Temple's bound with a proved gap for a 16-site piece of the square lattice in the Hubbard model

The sites, with one orbital each, lie on a square grid:

 1   2   3   4
 5   6   7   8   9
10  11  12  13  14
            15
            16

The 22 nearest-neighbour bonds are 1–2–3–4, 5–6–7–8–9, 10–11–12–13–14, 15–16, 1–5, 2–6, 3–7, 4–8, 5–10, 6–11, 7–12, 8–13, 9–14 and 13–15. The Hamiltonian is H = −t Σ hᵢⱼ + U Σ nᵢ↑nᵢ↓, where hᵢⱼ = Σσ (c†ᵢσ cⱼσ + h.c.) hops along a bond. Here t = 1 and U = 6, so energies are in units of t.

With three electrons and total spin 1/2, this finite lattice model has 1,360 multiplets, with energies E₀ ≤ E₁ ≤ …. We bound E₀ from both sides, using only products of the Hamiltonian with vectors.

Bounds are rounded outwards: lower ones (including Temple's ρ) down, and upper ones (the mean energies) up. Differences and percentages come from the printed numbers.

Temple's inequality says that a state with mean energy m and variance σ² gives E₀ ≥ m − σ²/(ρ − m), provided that m < ρ ≤ E₁. It follows from ⟨(H − E₀)(H − ρ)⟩ ≥ 0. A Ritz value for E₁ is an upper bound, so it can't serve as ρ. But the repulsion is positive, so no level Eⱼ falls as U grows, and at U = 0 all are known. The one-electron levels are ±3.1207, ±2.3606, ±1.7392, ±1.3203, ±1.1382, ±0.6863, ±0.3029 and ±0.2498. Listing their occupations from the lowest up, the free doublets begin:

level | occupations | energy
E₀ | 21 | −8.6020
E₁ | 201 | −7.9806
E₂ | 12 | −7.8419
E₃ | 2001 | −7.5617
E₄ | 20001 | −7.3796
E₅–E₆ | 111 | −7.2205

The free E₁ gives ρ = −7.981, but at U = 6 the best trial state has m = −8.1139517, which leaves little room. So start from E₂ ≥ −7.842 and raise U in steps, with the start and the steps planned from the numerical low spectrum up to the final U. Eⱼ ≥ x means that at most j levels lie below x, so finding i of them in a window under x leaves at most j − i below the window, there and at all larger U. Residuals verify each value to 10⁻⁴ (<0.01 s in all, without the planning).

U | known | eigenvalues found below that | conclusion
1 | E₂ ≥ −7.842 | −7.8451 | E₁ ≥ −7.846

So ρ = −7.846 is valid at U = 6. The trial states are Lanczos vectors grown from the free ground doublet, which has Σ⟨nᵢ↑nᵢ↓⟩ = 5×0.002 + 0.009 + 0.006 + 2×0.008 + 0.034 + 0.030 + 0.027 + 0.010 + 0.020 + 0.001 + 0.000009 ≈ 0.163, and so m ≈ −8.6020 + 6×0.163. The tridiagonal matrix begins with −7.62, 3.39, −0.66, −0.29, 2.05 on its diagonal and 2.22, 2.89, 3.22, 3.84 beside it. Lehmann's bound is Temple's for the vector of the same Krylov space that makes it highest. Widths are shares of the 0.490 that m gains in all.

Lanczos steps | m ≥ E₀ | σ² | ρ − m | Temple | width | Lehmann | width
0 | −7.624 | 4.91 | −0.222 | no bound | – | no bound | –
1 | −8.053 | 0.301 | 0.207 | −9.51 | 297% | −9.44 | 283%
2 | −8.098 | 0.0679 | 0.252 | −8.37 | 56% | −8.32 | 45%
3 | −8.1089 | 0.0251 | 0.2629 | −8.205 | 20% | −8.174 | 13%
4 | −8.112 | 0.00756 | 0.266 | −8.141 | 5.9% | −8.132 | 4.1%
6 | −8.1135 | 0.00116 | 0.2675 | −8.1179 | 0.90% | −8.1162 | 0.55%
8 | −8.11383 | 0.000322 | 0.26783 | −8.1151 | 0.26% | −8.11439 | 0.11%
10 | −8.113916 | 0.0001085 | 0.267916 | −8.11433 | 0.084% | −8.11408 | 0.033%
12 | −8.113942 | 0.000033 | 0.267942 | −8.11407 | 0.026% | −8.113989 | 0.0096%
15 | −8.1139517 | 0.0000047 | 0.2679517 | −8.113970 | 0.0037% | −8.113959 | 0.0015%

Taking E₀ ≈ −8.1139517, after two steps the upper bound is off by 0.016 and Temple's by 0.26. The inequality allows the admixed states to sit at ρ, 0.268 above E₀, while their typical excitation energy σ²/(m − E₀) is 0.0679/0.016 ≈ 4.2. The numerical E₁ ≈ −7.560 in place of ρ would narrow Temple's last bracket by a factor of 2.07. Temple's last bound is −8.113970, and Lehmann's best gives −8.113959 ≤ E₀ ≤ −8.1139517. This doublet is nondegenerate, with the next at least 0.2679517 higher.